Counting the levels of a potential that changes its power

In the continuum in three dimensions, H = −∇² + V(r) (ħ = 1, mass ½), with V(r) = 4r⁴/(1 + r²). For E = 37, 27 and 17, limit the number N(ℓ) of levels below E with angular momentum ℓ, and the total Σ(2ℓ + 1)N(ℓ).

Limits and their constants are rounded outwards to the digits shown (lower ones down, upper ones up), before being turned into whole counts. The tables' limits and the percentages come from the printed numbers.

In t = ln r, N(ℓ) counts the levels of −d²/dt² − q below −λ², where λ = ℓ + ½ and q = r²(E − V). At E = 37, q = 37r² − 4r⁶/(1 + r²), which peaks at r ≈ 2.3 and vanishes at 3.19. As q ≤ 101.72 ≤ 10.5², only ℓ ≤ 9 can count (Hardy). Each nodal interval needs its own share of ∫q₊^p dt, where q₊ = max(q, 0) (Bargmann for p = 1, otherwise Glaser–Martin–Grosse–Thirring):
∫q₊ dt ≈ 100.23, times 1/2, gives N ≤ 50.12/λ
∫q₊² dt ≈ 6802.0, times 3/16, gives N ≤ 1275.4/λ³
∫q₊⁴ dt ≈ 4.8309×10⁷, times 945/8192, gives N ≤ 5573000/λ⁷
∫√q₊ dt ≈ 15.625, times 2/π, gives N ≤ 9.95, as V is monotonic (Calogero–Cohn)
Solvable wells in t, with y ∝ r^b, give both limits. Morse's c + A(2y − y²) has ⌈(√A − √(λ² − c))/|b| − ½⌉ levels. A negative count means none. Interval arithmetic proves:
(a) Aimed at ℓ = 0, y = (r/2.2)² allows q ≥ −0.29 + 94(2y − y²), so N ≥ ⌈4.347 − √(λ² + 0.29)/2⌉.
(b) Aimed at ℓ = 0, y = (r/2.3)² allows q ≤ 110(2y − y²), so N ≤ ⌈4.745 − λ/2⌉.
The table has the three integral limits that depend on λ, which are to be rounded down, and the lettered ones, which are to be rounded up. Then come the range that all the limits prove, Calogero and Cohn's included, and the true N from a validated node count.
ℓ | p=1 | p=2 | p=4 | (a) | (b) | proved | N
0 | 100.3 | 10300 | 714000000 | 3.97 | 4.50 | 4–5 | 5
1 | 33.5 | 378 | 327000 | 3.55 | 3.995 | 4 | 4
2 | 20.1 | 81.7 | 9140 | 3.06 | 3.50 | 4 | 4
3 | 14.4 | 29.8 | 867 | 2.57 | 2.995 | 3 | 3
4 | 11.2 | 13.997 | 150 | 2.08 | 2.50 | 3 | 3
5 | 9.12 | 7.67 | 36.7 | 1.58 | 1.995 | 2 | 2
6 | 7.72 | 4.65 | 11.4 | 1.08 | 1.50 | 2 | 2
7 | 6.69 | 3.03 | 4.18 | 0.58 | 0.995 | 1 | 1
8 | 5.90 | 2.08 | 1.74 | 0.08 | 0.50 | 1 | 1
9 | 5.28 | 1.49 | 0.80 | −0.42 | −0.005 | 0 | 0
The total, 165, is bracketed by 4 + 12 + 20 + 21 + 27 + 22 + 26 + 15 + 17 = 164 and 5 + 12 + 20 + 21 + 27 + 22 + 26 + 15 + 17 = 165. For ℓ ≤ 9, Bargmann alone allows 956, and all the integrals 416. Numerically, as λ rises from ½, N drops at λ ≈ 0.95, 2.98, 5.01, 7.05 and 9.07. These have Σλ ≈ 25.06 and Σλ³ ≈ 1250, which are 50% and 98% of their Lieb–Thirring limits, 50.12 and 1275.4.

At E = 27, q = 27r² − 4r⁶/(1 + r²), which peaks at r ≈ 2.0 and vanishes at 2.76. As q ≤ 56.89 ≤ 8.5², only ℓ ≤ 7 can count. The integrals are about 55.738, 2114.4, 4696500 and 11.632, so N ≤ 27.87/λ, 396.5/λ³, 541800/λ⁷ and 7.41.
(a) Aimed at ℓ = 0, y = (r/1.9)² allows q ≥ −0.83 + 54(2y − y²), so N ≥ ⌈3.174 − √(λ² + 0.83)/2⌉.
(b) Aimed at ℓ = 0, y = (r/2)² allows q ≤ 58(2y − y²), so N ≤ ⌈3.308 − λ/2⌉.
ℓ | p=1 | p=2 | p=4 | (a) | (b) | proved | N
0 | 55.8 | 3180 | 69400000 | 2.65 | 3.06 | 3–4 | 3
1 | 18.6 | 118 | 31800 | 2.29 | 2.56 | 3 | 3
2 | 11.2 | 25.4 | 888 | 1.84 | 2.06 | 2–3 | 2
3 | 7.97 | 9.25 | 84.3 | 1.36 | 1.56 | 2 | 2
4 | 6.20 | 4.36 | 14.5 | 0.87 | 1.06 | 1–2 | 1
5 | 5.07 | 2.39 | 3.56 | 0.38 | 0.56 | 1 | 1
6 | 4.29 | 1.45 | 1.11 | −0.11 | 0.06 | 0–1 | 1
7 | 3.72 | 0.94 | 0.41 | −0.61 | −0.44 | 0 | 0
The total, 69, is bracketed by 3 + 9 + 10 + 14 + 9 + 11 = 56 and 4 + 9 + 15 + 14 + 18 + 11 + 13 = 84.

At E = 17, q = 17r² − 4r⁶/(1 + r²), which peaks at r ≈ 1.6 and vanishes at 2.26. As q ≤ 24.68 ≤ 5.5², only ℓ ≤ 4 can count. The integrals are about 23.924, 393.10, 164170 and 7.5982, so N ≤ 11.97/λ, 73.71/λ³, 18940/λ⁷ and 4.84.
(a) Aimed at ℓ = 3, y = (r/1.6)² allows q ≥ −2.38 + 27(2y − y²), so N ≥ ⌈2.098 − √(λ² + 2.38)/2⌉.
(b) Aimed at ℓ = 0, y = (r/1.5)² allows q ≥ −0.22 + 21(2y − y²), so N ≥ ⌈1.791 − √(λ² + 0.22)/2⌉.
(c) Aimed at ℓ = 0, y = (r/1.6)² allows q ≤ 25(2y − y²), so N ≤ ⌈2.000 − λ/2⌉.
ℓ | p=1 | p=2 | p=4 | (a) | (b) | (c) | proved | N
0 | 23.94 | 590 | 2430000 | 1.28 | 1.44 | 1.75 | 2 | 2
1 | 7.98 | 21.9 | 1110 | 1.02 | 1.005 | 1.25 | 2 | 2
2 | 4.79 | 4.72 | 31.1 | 0.62 | 0.51 | 0.75 | 1 | 1
3 | 3.42 | 1.72 | 2.95 | 0.18 | 0.02 | 0.25 | 1 | 1
4 | 2.66 | 0.81 | 0.51 | −0.29 | −0.48 | −0.25 | 0 | 0
The total is exactly 2 + 6 + 5 + 7 = 20.